Order of two Bloch levels at Γ in a body-centred cubic lattice with space group Ia3̄

A particle in the infinite continuum has H = −∇² + V, with

V = −8 C₁
C₁ = sin 3x sin 2y cos z + cyclic

Lengths are in units of a/2π and energies of (2πħ/a)²/2m, for a cube of side a. Reciprocal vectors G = (h, j, l) have integer entries with h + j + l even, and |G|² = h² + j² + l².

At Bloch vector k = (0, 0, 0), sector A is even under (x, y, z) → (x + π, −y, z), and odd under (−x, y, z + π) and (−x, −y, −z). Sector B is odd under (−x, y, z + π) and (−z, −x, −y). Bound their lowest levels, E_A and E_B, and Δ = E_B − E_A. “+ cyclic” adds the two images, under x → y → z → x, of all the terms before it in its sum.

Bounds and percentage ranges are rounded outwards (lower limits down, upper ones up). Percentages and bounds on Δ come from the printed numbers.

Term by term V ≥ −(8×3) = −24, and subdividing the cell proves V ≥ v = −18.2.

Sector A has symmetrized waves of kinetic energy 2, 4, 6, …, of which 18 are needed.

function | kinetic energy t | mean square
f₁ = cos y sin z | 2 | 1/4
f₂ = cos x sin 2y cos z | 6 | 1/8
f₃ = sin 2x cos 2z | 8 | 1/4
f₄ = sin 2x cos 2y cos 2z | 12 | 1/8
f₅ = sin 3x sin y sin 2z | 14 | 1/8
f₆ = cos x sin 2y cos 3z | 14 | 1/8
f₇ = cos 4x cos y sin z | 18 | 1/8
f₈ = cos x sin 4y cos z | 18 | 1/8
f₉ = sin 2x cos 4z | 20 | 1/4
f₁₀ = sin 3x sin 3y sin 2z | 22 | 1/8
f₁₁ = sin 2x cos 2y cos 4z | 24 | 1/8
f₁₂ = cos x sin 4y cos 3z | 26 | 1/8
f₁₃ = sin x sin 3y sin 4z | 26 | 1/8
f₁₄ = cos y sin 5z | 26 | 1/4
f₁₅ = cos 5x sin 2y cos z | 30 | 1/8
f₁₆ = sin 3x sin 3y sin 4z | 34 | 1/8
f₁₇ = cos 5x sin 2y cos 3z | 38 | 1/8
f₁₈ = cos 4x cos y sin 5z | 42 | 1/8

C₁f₁ = (1/4) f₂ + (1/4) f₃ + (1/4) f₄ + (1/4) f₅ − (1/4) f₆ + (1/4) f₈ − (1/4) f₉ + (1/4) f₁₀ − (1/4) f₁₁ − (1/4) f₁₂
Vf₁ = −2 f₂ − 2 f₃ − 2 f₄ − 2 f₅ + 2 f₆ − 2 f₈ + 2 f₉ − 2 f₁₀ + 2 f₁₁ + 2 f₁₂
C₁f₃ = (1/4) f₁ + (1/4) f₂ + (1/4) f₆ − (1/4) f₇ + (1/4) f₁₃ + (1/4) f₁₄ − (1/4) f₁₅ + (1/4) f₁₆ − (1/4) f₁₇ − (1/4) f₁₈
Vf₃ = −2 f₁ − 2 f₂ − 2 f₆ + 2 f₇ − 2 f₁₃ − 2 f₁₄ + 2 f₁₅ − 2 f₁₆ + 2 f₁₇ + 2 f₁₈

So f₁ has energy θ = 2, and squared couplings (after normalization) w₂ = 2²/2 = 2, w₃ = 2² = 4, w₄ = 2²/2 = 2, w₅ = 2²/2 = 2, w₆ = 2²/2 = 2, w₈ = 2²/2 = 2, w₉ = 2² = 4, w₁₀ = 2²/2 = 2, w₁₁ = 2²/2 = 2 and w₁₂ = 2²/2 = 2. Orthogonal to f₁ and f₃, H ≥ t + v ≥ 4 − 18.2 = −14.2. So E = −14.21 is a lower bound if the Schur complement of H − E on f₁ and f₃ is nonnegative. Each other function lowers that by at most the product of its couplings over t + v − E, which leaves 1/4 × [[a, b], [b, c]], with
a = 16.21 − 2/2.01 − 2/8.01 − 4/10.01 − 2/14.01 − 4/16.01 − 2/18.01 − 2/20.01 − 2/22.01 ≥ 13.871
c = 22.21 − 2/2.01 − 2/10.01 − 2/14.01 − 6/22.01 − 2/26.01 − 2/30.01 − 2/34.01 − 2/38.01 ≥ 20.344
|b| = |−2 − 2/2.01 + 2/10.01| ≤ 2.796
As a > 0 and ac ≥ b², E_A ≥ −14.21. From above, f₁ + u f₃ has energy (2 − 4 u + 8 u²)/(1 + u²), and u = 0.3 gives E_A ≤ 1.40.

Sector B starts at t = 2, 6, 10, …, of which 23 are needed.

function | t | mean square
g₁ = sin(x + y) + sin(x − y) + cyclic | 2 | 3
g₂ = cos 2x sin y cos z + cyclic | 6 | 3/8
g₃ = sin(3x + y) + sin(3x − y) + cyclic | 10 | 3
g₄ = sin(3x + z) − sin(3x − z) + cyclic | 10 | 3
g₅ = sin 2x sin 2y sin 2z | 12 | 1/8
g₆ = sin 3x cos y cos 2z + cyclic | 14 | 3/8
g₇ = cos 4x sin y cos z + cyclic | 18 | 3/8
g₈ = sin(3x + 3y) + sin(3x − 3y) + cyclic | 18 | 3
g₉ = sin 3x cos 3y cos 2z + cyclic | 22 | 3/8
g₁₀ = sin 4x sin 2y sin 2z + cyclic | 24 | 3/8
g₁₁ = sin(5x + y) + sin(5x − y) + cyclic | 26 | 3
g₁₂ = sin(5x + z) − sin(5x − z) + cyclic | 26 | 3
g₁₃ = cos 4x sin 3y cos z + cyclic | 26 | 3/8
g₁₄ = cos 5x cos 2y sin z + cyclic | 30 | 3/8
g₁₅ = sin 5x cos y cos 2z + cyclic | 30 | 3/8
g₁₆ = sin 4x sin 4y sin 2z + cyclic | 36 | 3/8
g₁₇ = cos 6x sin y cos z + cyclic | 38 | 3/8
g₁₈ = cos 6x sin 3y cos z + cyclic | 46 | 3/8
g₁₉ = cos 6x sin y cos 3z + cyclic | 46 | 3/8
g₂₀ = sin 4x sin 4y sin 4z | 48 | 1/8
g₂₁ = sin(5x + 5y) + sin(5x − 5y) + cyclic | 50 | 3
g₂₂ = cos 6x sin 3y cos 3z + cyclic | 54 | 3/8
g₂₃ = sin 5x cos 5y cos 2z + cyclic | 54 | 3/8

C₁g₁ = (1/2) g₂ + (1/4) g₃ + (3/2) g₅ + g₆ − (1/2) g₇ − (1/4) g₈ − (1/2) g₉ + (1/2) g₁₀ − (1/2) g₁₃
Vg₁ = −4 g₂ − 2 g₃ − 12 g₅ − 8 g₆ + 4 g₇ + 2 g₈ + 4 g₉ − 4 g₁₀ + 4 g₁₃
C₁g₆ = (1/8) g₁ + (1/8) g₂ + (1/16) g₃ + (1/16) g₄ + (1/16) g₈ + (1/8) g₁₀ + (1/16) g₁₁ − (1/16) g₁₂ − (1/8) g₁₄ + (1/8) g₁₅ + (1/4) g₁₆ − (1/8) g₁₇ − (1/8) g₁₈ − (1/8) g₁₉ + (3/8) g₂₀ − (1/16) g₂₁ − (1/8) g₂₂ − (1/8) g₂₃
Vg₆ = −g₁ − g₂ − 0.5 g₃ − 0.5 g₄ − 0.5 g₈ − g₁₀ − 0.5 g₁₁ + 0.5 g₁₂ + g₁₄ − g₁₅ − 2 g₁₆ + g₁₇ + g₁₈ + g₁₉ − 3 g₂₀ + 0.5 g₂₁ + g₂₂ + g₂₃

Here θ = 2, and w₂ = 4²/8 = 2, w₃ = 2² = 4, w₅ = 12²/24 = 6, w₆ = 8²/8 = 8, w₇ = 4²/8 = 2, w₈ = 2² = 4, w₉ = 4²/8 = 2, w₁₀ = 4²/8 = 2 and w₁₃ = 4²/8 = 2. Keeping g₁ and g₆, with E = −12.46 below 6 − 18.2:
a = 14.46 − 2/0.26 − 4/4.26 − 6/6.26 − 6/12.26 − 2/16.26 − 2/18.26 − 2/20.26 ≥ 4.049
c = 3.3075 − 0.125/0.26 − 0.5/4.26 − 0.25/12.26 − 0.125/18.26 − 0.5/20.26 − 0.25/24.26 − 0.5/30.26 − 0.125/32.26 − 0.25/40.26 − 0.375/42.26 − 0.25/44.26 − 0.25/48.26 ≥ 2.6
|b| = |−1 − 0.5/0.26 − 1/4.26 + 1/12.26 − 0.5/18.26| ≤ 3.104
As a > 0 and ac ≥ b², E_B ≥ −12.46. From above, g₁ + u g₆ has energy (2 − 2 u + 1.75 u²)/(1 + 0.125 u²), and u = 0.63 gives E_B ≤ 1.37.

So far −13.86 ≤ Δ ≤ 15.58, which leaves the order open. Now let P project on a sector's n functions of least kinetic energy, listed above or not. Ritz's upper bound ignores the rest. Schur's lower bound keeps the couplings to them, but lowers V to −18.2 among them. Aronszajn's lowers W = V + 18.2 ≥ 0 to WP(PWP)⁻¹PW, and also bounds the second level, which Temple's inequality needs.

sector | n | Ritz (upper) | Schur | Aronszajn | Temple | (upper − best lower)/splitting | time
A | 1 | 2.00 | −14.21 | −14.21 | no bound | 8120% | 4 ms
A | 5 | 1.27 | −10.83 | −10.35 | no bound | 5821% | 5 ms
A | 16 | −0.24 | −4.44 | −3.57 | no bound | 1668% | 6 ms
A | 39 | −1.34 | −2.07 | −1.96 | −6.08 | 311% | 11 ms
A | 94 | −1.699 | −1.741 | −1.738 | −2.283 | 20% | 29 ms
A | 214 | −1.72949 | −1.73028 | −1.73025 | −1.75020 | 0.38% | 0.1 s
B | 1 | 2.00 | −12.39 | −12.24 | no bound | 7133% | 4 ms
B | 4 | 0.63 | −8.33 | −7.01 | no bound | 3827% | 4 ms
B | 9 | −1.08 | −2.94 | −2.63 | −7.41 | 776% | 5 ms
B | 20 | −1.75 | −2.04 | −2.01 | −3.04 | 130% | 6 ms
B | 47 | −1.9223 | −1.9313 | −1.9308 | −2.0155 | 4.3% | 10 ms
B | 107 | −1.929463 | −1.929503 | −1.929502 | −1.930239 | 0.020% | 30 ms
B | 244 | −1.92949735 | −1.92949738 | −1.92949740 | −1.92949822 | 1.5×10⁻⁵% | 0.1 s

Hence −0.20000738 ≤ Δ ≤ −0.19924735, and B is lower. The table's percentages take the splitting as 0.199627365.

First-order perturbation theory gives Δ = 0, missing the splitting. Second order gives 2 − 2/4 − 4/6 − 2/10 − 4/12 − 2/16 − 4/18 − 2/20 − 2/22 − 2/24 ≈ −0.3215 for A, which is provably too high, by 703% to 708% of |Δ|. For B it gives 2 − 2/4 − 4/8 − 6/10 − 8/12 − 6/16 − 2/20 − 2/22 − 2/24 ≈ −0.9159, which is provably too high, by 506% to 509% of |Δ|.

Against E_A ≈ −1.73, at n = 16 the Ritz value, −0.24, is 1.49 too high and the Schur bound, −4.44, is 2.71 too low. The omitted part of the state has mean kinetic energy 23 and mean potential −6 (uncertified), where the bound assumes −18.2. Giving every omitted function the least of their kinetic energies, 16, makes the Schur bound −7.00, which multiplies its error by 1.9. Using the floor −24 instead makes the Schur bound −8.74, which multiplies its error by 2.6.